Ground-state bootstrap of a triangle of quartic oscillators

On the whole of ℝ³, with ħ = 1, H = ½(p_x² + p_y² + p_z²) + V and
  V = 0.5(x² + y² + z²) + (x⁴ + y⁴ + z⁴) − 0.25(xz + yz) + (x − y)⁴.
Bound the ground energy E₀ on both sides.

Bounds, including derived ones, are rounded outwards (lower ones down, upper ones up). Widths, growth factors and percentages come from the printed numbers, and keep two significant digits.

Expanded, V = 2x⁴ − 4x³y + 6x²y² − 4xy³ + 2y⁴ + z⁴ + 0.5x² − 0.25xz + 0.5y² − 0.25yz + 0.5z². The ground state is invariant under (x, y, z) → (−x, −y, −z) and (x, y) → (y, x). The partial derivatives of V are
  V_x = 8x³ − 12x²y + 12xy² − 4y³ + x − 0.25z
  V_y = −4x³ + 12x²y − 12xy² + 8y³ + y − 0.25z
  V_z = 4z³ − 0.25x − 0.25y + z
Stationarity, ⟨[H, O]⟩ = 0, gives
  O = xp_x: ⟨p_x²⟩ = 8⟨x⁴⟩ − 12⟨x³y⟩ + 12⟨x²y²⟩ − 4⟨xy³⟩ + ⟨x²⟩ − 0.25⟨xz⟩
  O = zp_z: ⟨p_z²⟩ = 4⟨z⁴⟩ − 0.25⟨xz⟩ − 0.25⟨yz⟩ + ⟨z²⟩
  O = xp_z − zp_x: −8⟨x³z⟩ + 12⟨x²yz⟩ − 12⟨xy²z⟩ + 4⟨xz³⟩ + 4⟨y³z⟩ − 0.25⟨x²⟩ − 0.25⟨xy⟩ + 0.25⟨z²⟩ = 0
  O = yp_z − zp_y: 4⟨x³z⟩ − 12⟨x²yz⟩ + 12⟨xy²z⟩ − 8⟨y³z⟩ + 4⟨yz³⟩ − 0.25⟨xy⟩ − 0.25⟨y²⟩ + 0.25⟨z²⟩ = 0
So E₀ = ⟨ε⟩, with ε = 6x⁴ − 12x³y + 18x²y² − 12xy³ + 6y⁴ + 3z⁴ + x² − 0.5xz + y² − 0.5yz + z².

Every state has ⟨O†O⟩ ≥ 0, and the ground state also has ⟨O†[H, O]⟩ ≥ 0, as O cannot lower its energy. For O = ∂_x + W, with a polynomial W, these are ⟨P⟩ ≥ 0 and ⟨N⟩ ≥ 0, where
  P = xV_x + W² − W_x, N = ½V_xx − 2WV_x + 0.5|∇W|², and likewise in the other variables.

From below:
  O = ∂_x + 2.1x − 0.4y − 0.1z: P₁ = 8x⁴ − 12x³y + 12x²y² − 4xy³ + 5.41x² − 1.68xy − 0.67xz + 0.16y² + 0.08yz + 0.01z² − 2.1
  O = ∂_y − 0.4x + 2.1y − 0.1z: P₂ = −4x³y + 12x²y² − 12xy³ + 8y⁴ + 0.16x² − 1.68xy + 0.08xz + 5.41y² − 0.67yz + 0.01z² − 2.1
  O = ∂_z − 0.1x − 0.1y + 1.5z: P₃ = 4z⁴ + 0.01x² + 0.02xy − 0.55xz + 0.01y² − 0.55yz + 3.25z² − 1.5
  ε − 0.5P₁ − 0.5P₂ − 0.5P₃ = 2x⁴ − 4x³y + 6x²y² − 4xy³ + 2y⁴ + z⁴ − 1.79x² + 1.67xy + 0.07xz − 1.79y² + 0.07yz − 0.635z² + 2.85
This equals 2.22 + vᵀGv, where the positive pivots of G's Gaussian elimination show that it is a sum of squares:
  v = (z², yz, y², xz, xy, x², 1), G = [1, 0, −0.13, 0, 0.18, −0.13, −0.3175; 0, 0.26, 0, −0.18, 0.12, −0.12, 0.035; −0.13, 0, 2, −0.12, −2, 1.8, −0.895; 0, −0.18, −0.12, 0.26, 0.12, 0, 0.035; 0.18, 0.12, −2, 0.12, 2.4, −2, 0.835; −0.13, −0.12, 1.8, 0, −2, 2, −0.895; −0.3175, 0.035, −0.895, 0.035, 0.835, −0.895, 0.63], pivots ≈ 1.0, 0.26, 2.0, 0.13, 0.29, 0.23, 0.016
Hence E₀ ≥ 2.22.

From above:
  O = ∂_x + 3.3x − 0.3y: N₄ = −52.8x⁴ + 84x³y − 86.4x²y² + 33.6xy³ − 2.4y⁴ + 5.4x² − 11.4xy + 1.65xz + 6y² − 0.15yz + 5.99
  O = ∂_y − 0.3x + 3.3y: N₅ = −2.4x⁴ + 33.6x³y − 86.4x²y² + 84xy³ − 52.8y⁴ + 6x² − 11.4xy − 0.15xz + 5.4y² + 1.65yz + 5.99
  O = ∂_z + 2.5z: N₆ = −20z⁴ + 1.25xz + 1.25yz + z² + 3.625
  −ε − 0.15N₄ − 0.15N₅ − 0.22N₆ = 2.28x⁴ − 5.64x³y + 7.92x²y² − 5.64xy³ + 2.28y⁴ + 1.4z⁴ − 2.71x² + 3.42xy − 2.71y² − 1.22z² − 2.5945
This equals −3.72 + vᵀGv:
  v = (z², y², xy, x², 1), G = [1.4, 0, 0, 0, −0.61; 0, 2.28, −2.82, 2.16, −1.355; 0, −2.82, 3.6, −2.82, 1.71; 0, 2.16, −2.82, 2.28, −1.355; −0.61, −1.355, 1.71, −1.355, 1.1255], pivots ≈ 1.4, 2.3, 0.11, 0.037, 0.026
Hence E₀ ≤ 3.72.

Give weight 1 to x, y and z and weight 2 to each momentum. Both conditions, for all O up to a total weight, and stationarity, for products of two such O, form a semidefinite program in the moments. Its least and greatest ⟨H⟩ bound E₀, and its duals are checked exactly. The width between the bounds is relative to the zero-point energy, E₀ − min V ≈ 2.82.

constraints | free moments | lower | upper | width | seconds
⟨V⟩ with position moments only | 13 | −0.0001 | none | — | 0.03
weight 2, without ⟨O†[H, O]⟩ ≥ 0 | 12 | 2.34 | none | — | 0.04
weight 2 (13 operators) | 12 | 2.34 | 3.59 | 0.44 | 0.07
weight 3 (32 operators) | 32 | 2.8164 | 2.859 | 0.015 | 0.2
weight 4 (71 operators) | 65 | 2.819972 | 2.82036 | 1.4×10⁻⁴ | 1
weight 5 (140 operators) | 129 | 2.81998304 | 2.81998339 | 1.2×10⁻⁷ | 10

Trial states give E₀ ≤ 2.95 (Hartree product) and E₀ ≤ 2.81998307 (24 oscillator states a variable). The bootstrap's upper bound passes the first at weight 3.

With constraints left out at weight 4, each bound's distance from the opposite end of the best interval, [2.81998304, 2.81998307], grows by the factor in brackets:

restriction | lower | upper
no O above weight 2 mixes three variables | 2.819970 (×1.2) | 2.82040 (×1.1)
⟨O†O⟩ only without momenta | 2.58 (×22000) | 2.866 (×120)
⟨O†[H, O]⟩ ≥ 0 only to weight 3, stationarity kept | 2.8164 (×320) | 2.859 (×100)
no O of weight 4 acts on x or y | 2.8175 (×220) | 2.845 (×66)
no O of weight 4 acts on z | 2.8188 (×110) | 2.835 (×40)

The same constraints bound other means. The further columns are uncertified.

mean of | certified at weight 4 | a loose optimum at weight 2, without ⟨O†[H, O]⟩ ≥ 0 | Hartree product state
x² | [0.21452, 0.21461] | 0.25 | 0.19
z² | [0.25753, 0.25790] | 0.33 | 0.26
xy | [0.05758, 0.05763] | 0.052 | 0 within 10⁻⁴
yz | [0.009220, 0.009285] | 0.016 | 0 within 10⁻⁴
x⁴ | [0.12958, 0.12962] | 0.10 | 0.096
p_x² | [1.27412, 1.27428] | 1.05 | 1.36

The variance of x is at least 0.214, so the dipole sum rule makes its polarizability at least 4 × 0.214² ≥ 0.183. A Gaussian with variances 0.18, 0.18 and 0.25 gives E₀ ≤ 2.965, above the best upper bound by 5.1% of the zero-point energy. The harmonic approximation min V + ½Σω, with min V ≈ 0 and ω ≈ 0.80, 1, 1.16, gives 1.48, which is provably too low.